Spectral gap of a quantum graph with ten vertices and 17 wires

The wires are AC, AI, BE, CD, CG, EF, EH, FJ, GH, HJ of length 1; AB, BD, BI, CH, DJ, FG, HI of length 3. The Hamiltonian is −d²/dx², with ψ continuous and outgoing slopes that add up to zero at each vertex, so λ₁ = 0. Bound the gap λ₂. Does deleting a wire raise it or lower it?

Bounds are rounded outwards (lower ones down, upper ones up). Percentages and ratios come from the printed bounds.

No single cut disconnects the graph, so rearrangement compares it with a ring of the same length 31: λ₂ ≥ 4π²/961 ≥ 0.0410.

From above, take ψ linear on each wire, with A = 7, B = 6, C = −1, D = −2, E = −2, F = −7, G = −5, H = −4, I = 9, J = −7.

wire | ℓ | ∫ψ′² | ∫ψ | ∫ψ²
AB | 3 | 1/3 | 39/2 | 127
AC | 1 | 64 | 3 | 43/3
AI | 1 | 4 | 8 | 193/3
BD | 3 | 64/3 | 6 | 28
BE | 1 | 64 | 2 | 28/3
BI | 3 | 3 | 45/2 | 171
CD | 1 | 1 | −3/2 | 7/3
CG | 1 | 16 | −3 | 31/3
CH | 3 | 3 | −15/2 | 21
DJ | 3 | 25/3 | −27/2 | 67
EF | 1 | 25 | −9/2 | 67/3
EH | 1 | 4 | −3 | 28/3
FG | 3 | 4/3 | −18 | 109
FJ | 1 | 0 | −7 | 49
GH | 1 | 1 | −9/2 | 61/3
HI | 3 | 169/3 | 15/2 | 61
HJ | 1 | 9 | −11/2 | 31
all | 31 | 845/3 | 1/2 | 2450/3

With its mean removed, λ₂ ≤ (845/3)/(2450/3 − (1/2)²/31) = 8060/23369 ≤ 0.3450.

On all such functions, ∫ψ′² − 0.33∫ψ² has the diagonal (1.783, 0.9, 2.673, 0.8967, 2.67, 1.783, 1.783, 2.677, 0.8967, 1.783) and the off-diagonals −1.055 for ℓ = 1 and −0.4983 for ℓ = 3. Of its pivots 1.78, 0.761, 1.93, −0.235, 5.00, 1.56, 1.89, 2.87, 1.00, 0.206, one is negative, so these functions' gap exceeds 0.33. The rest of a general ψ vanishes at the vertices, adds its energy without a cross term, and costs at least π²/9. By Cauchy–Schwarz, 1/λ₂ ≤ 1/0.33 + 9/π², so λ₂ ≥ 0.2536. Dividing the wires into equal elements, the same two arguments give:

length | nodes | lower | upper | width/upper | time
1 | 24 | 0.2867 | 0.2953 | 2.9% | 2 ms
1/2 | 55 | 0.2879 | 0.2901 | 0.76% | 4 ms
1/4 | 117 | 0.28820 | 0.28873 | 0.18% | 10 ms
1/8 | 241 | 0.28827 | 0.28841 | 0.049% | 50 ms

On a wire of length ℓ, a solution of energy k² is fixed by its end values, which allows an exact count. The number of levels below k² is Σ⌊kℓ/π⌋ plus the number of negative Gaussian pivots of the vertex matrix with diagonal Σ cot kℓ and off-diagonals −1/sin kℓ.

Here every kℓ is below π, so only the pivots count.

k | pivots, A to J | count
0.53693 | 3.32, 1.26, 3.57, −0.841, 7.40, 2.80, 3.16, 4.69, 1.77, 3.5×10⁻⁵ | 1
0.53694 | 3.32, 1.26, 3.57, −0.841, 7.40, 2.80, 3.16, 4.69, 1.77, −0.00043 | 2

The count alone gives 0.288293 ≤ λ₂ ≤ 0.288305, and its lower bound is 7.0 times the first one.

Deleting a wire removes both a connection and some length. The same count is repeated for each wire.

deleted | trial ψ at its vertices | new λ₂ ≥ | new λ₂ ≤ | change of midpoint
HI | −4, 9 | 0.24530 | 0.24531 | −15%
AC | 7, −1 | 0.17017 | 0.17018 | −41%
BD | 6, −2 | 0.26269 | 0.26270 | −8.9%
BE | 6, −2 | 0.16308 | 0.16309 | −43%
DJ | −2, −7 | 0.28670 | 0.28671 | −0.55%
EF | −2, −7 | 0.23537 | 0.23538 | −18%
CG | −1, −5 | 0.23738 | 0.23739 | −18%
BI | 6, 9 | 0.34999 | 0.35000 | +21%
CH | −1, −4 | 0.29162 | 0.29163 | +1.2%
HJ | −4, −7 | 0.26301 | 0.26302 | −8.8%
AI | 7, 9 | 0.24632 | 0.24633 | −15%
EH | −2, −4 | 0.27419 | 0.27420 | −4.9%
FG | −7, −5 | 0.31984 | 0.31985 | +11%
AB | 7, 6 | 0.32771 | 0.32772 | +14%
CD | −1, −2 | 0.22102 | 0.22103 | −23%
GH | −5, −4 | 0.28997 | 0.28998 | +0.58%
FJ | −7, −7 | 0.29932 | 0.29933 | +3.8%

Among these, the largest rise is 21%, for BI, and the largest fall is 43%, for BE.